A spin-4 Bose gas with collision energies 0, 3, 3, 7, 9: bounds for all particle numbers

N bosons of spin f = 4 share one spatial mode, so each has 9 states. With n_F the number of pairs of total spin F = 0, 2, 4, 6, 8,
H = 3 n₂ + 3 n₄ + 7 n₆ + 9 n₈.
Bound the ground-state energy E_N for every N, and the energy per pair e = lim 2E_N/N².

After allowing for any numerical error, bounds are rounded outwards (lower ones down, upper ones up), and the certificate's constant and x_F terms down. Gaps and percentages come from the printed numbers.

The energy per pair is linear in the fractions x_F of pairs with each F, and any condensate bounds it from above. In one Zeeman state the x_F are squared Clebsch–Gordan coefficients, and the energies are about 9 for |4⟩, 8.067 for |3⟩, 6.603 for |2⟩, 6.198 for |1⟩ and 5.759 for |0⟩. The lowest has x = (1/9, 100/693, 162/1001, 20/99, 490/1287). Among all superpositions of two Zeeman states, the following have the two lowest interior minima. The state √p |4⟩ + √(1 − p) |−4⟩ has 9 p² + 9 (1 − p)² + (30874/6435) p(1 − p), which is 36676/6435 ≤ 5.700 at p = 1/2. The state √p |4⟩ + √(1 − p) |−2⟩ has 9 p² + (4721/715) (1 − p)² + (3442/429) p(1 − p), which is at most 5.717 at p = 0.342. A search over all 9 amplitudes finds nothing below the best of these, so e ≤ 5.700, with x ≈ (0.111, 0.283, 0.098, 0.008, 0.500).

For k = 1, …, 8, the rank-k multipole's square, N + 2 Σ R_k(F) n_F with the 6j symbol R_k(F) = 9{4 4 F; 4 4 k}, isn't negative. So G_k = Σ R_k(F) x_F ≥ −1/(N − 1), which tends to 0. Minimizing over the x_F under such conditions bounds e from below. Start from e ≥ 0 at x₀ = 1, and each time impose the violated one that gains most. Bounds come from the unrounded minima.
1. G₁ = (−20 x₀ − 17 x₂ − 10 x₄ + x₆ + 16 x₈)/20 is −1 there. Imposing G₁ ≥ 0 gives e ≥ 5.000, at x₀ = 4/9 and x₈ = 5/9. In its place, G₇ (which was −1.0) would give 2.155, G₅ (which was −1.0) would give 2.095 and G₃ (which was −1.0) would give 2.035.
2. G₅ = (−572 x₀ + 247 x₂ − 166 x₄ + 241 x₆ + 16 x₈)/572 is −0.429 there. Imposing G₅ ≥ 0 gives e ≥ 5.643, at x₂ = 16/77, x₄ = 32/91 and x₈ = 63/143. In its place, G₇ (which was −0.44) would give 5.199 and G₃ (which was −0.30) would give 5.134.
3. G₄ = (2002 x₀ − 299 x₂ − 467 x₄ + 721 x₆ + 196 x₈)/2002 is −0.0699 there. Imposing G₄ ≥ 0 gives e ≥ 5.666, at x₀ ≈ 0.047, x₂ ≈ 0.242, x₄ ≈ 0.243 and x₈ ≈ 0.468.
All 8 now hold. As Σ x_F = 1,
3 x₂ + 3 x₄ + 7 x₆ + 9 x₈ ≥ 5.6654 + 4.06 G₁ + 1.93 G₅ + 0.3246 G₄ + 0.2015 x₆,
so for every N, 5.6654 N(N − 1) − 6.3146 N ≤ 2E_N ≤ (36676/6435) N(N − 1). This certificate is rounded. The unrounded one, which isn't printed, proves the stronger 5.666.

Unrounded, the best condensate has G₁ = 0, G₂ ≈ 0.51, G₃ = 0, G₄ ≈ 0.098, G₅ = 0, G₆ ≈ 0.0056, G₇ = 0, G₈ ≈ 0.26. With its energy rounded up to 5.700, the excess of 0.0346 over 5.6654 comes from the certificate's terms (multiplier times value in the unrounded state), led by 0.3246·0.0979 for G₄ (92%) and 0.2015·0.00808 for x₆ (5%). The other 3% is rounding.

Any q of the bosons have at least the q-particle ground energy, so that energy per pair also bounds e. It can be taken for the plain H, or after subtracting the best multiples of the G_k.
q | levels | e ≥, plain | e ≥, with G_k | gap | time
2 | 5 | 0.000 | 5.666 | 5.2% | <1 ms
3 | 13 | 2.999 | 5.666 | 5.2% | 0.1 s
4 | 33 | 3.846 | 5.669 | 4.7% | 0.2 s
6 | 151 | 4.614 | 5.672 | 4.3% | 0.6 s
8 | 526 | 4.941 | 5.676 | 3.7% | 1 s
Gaps are shares of 286/45 − 5.700, the gain over the mean pair energy. So 5.676 ≤ e ≤ 5.700, with the lower bound from the row q = 8, whose own certificate isn't printed. With the energy capped at that upper bound, the linear program proves that the optimal condensate has 0.009 ≤ x₀ and a spin per boson, √(20 G₁), of at most 0.41.

At finite N, the bounds on E_N are:
N | ≥ (same certificate) | ≥ (linear program at this N) | ≤ (diagonalization) | ≤ (condensate)
6 | 66.0 | 66.2 | 69.3 | 85.5
8 | 133.3 | 133.5 | 138.4 | 159.6
9 | 175.5 | 175.5 | 181.5 | 205.2
12 | 336.0 | 336.0 | 344.9 | 376.2
16 | 629.3 | 629.4 | 644.0 | 684.0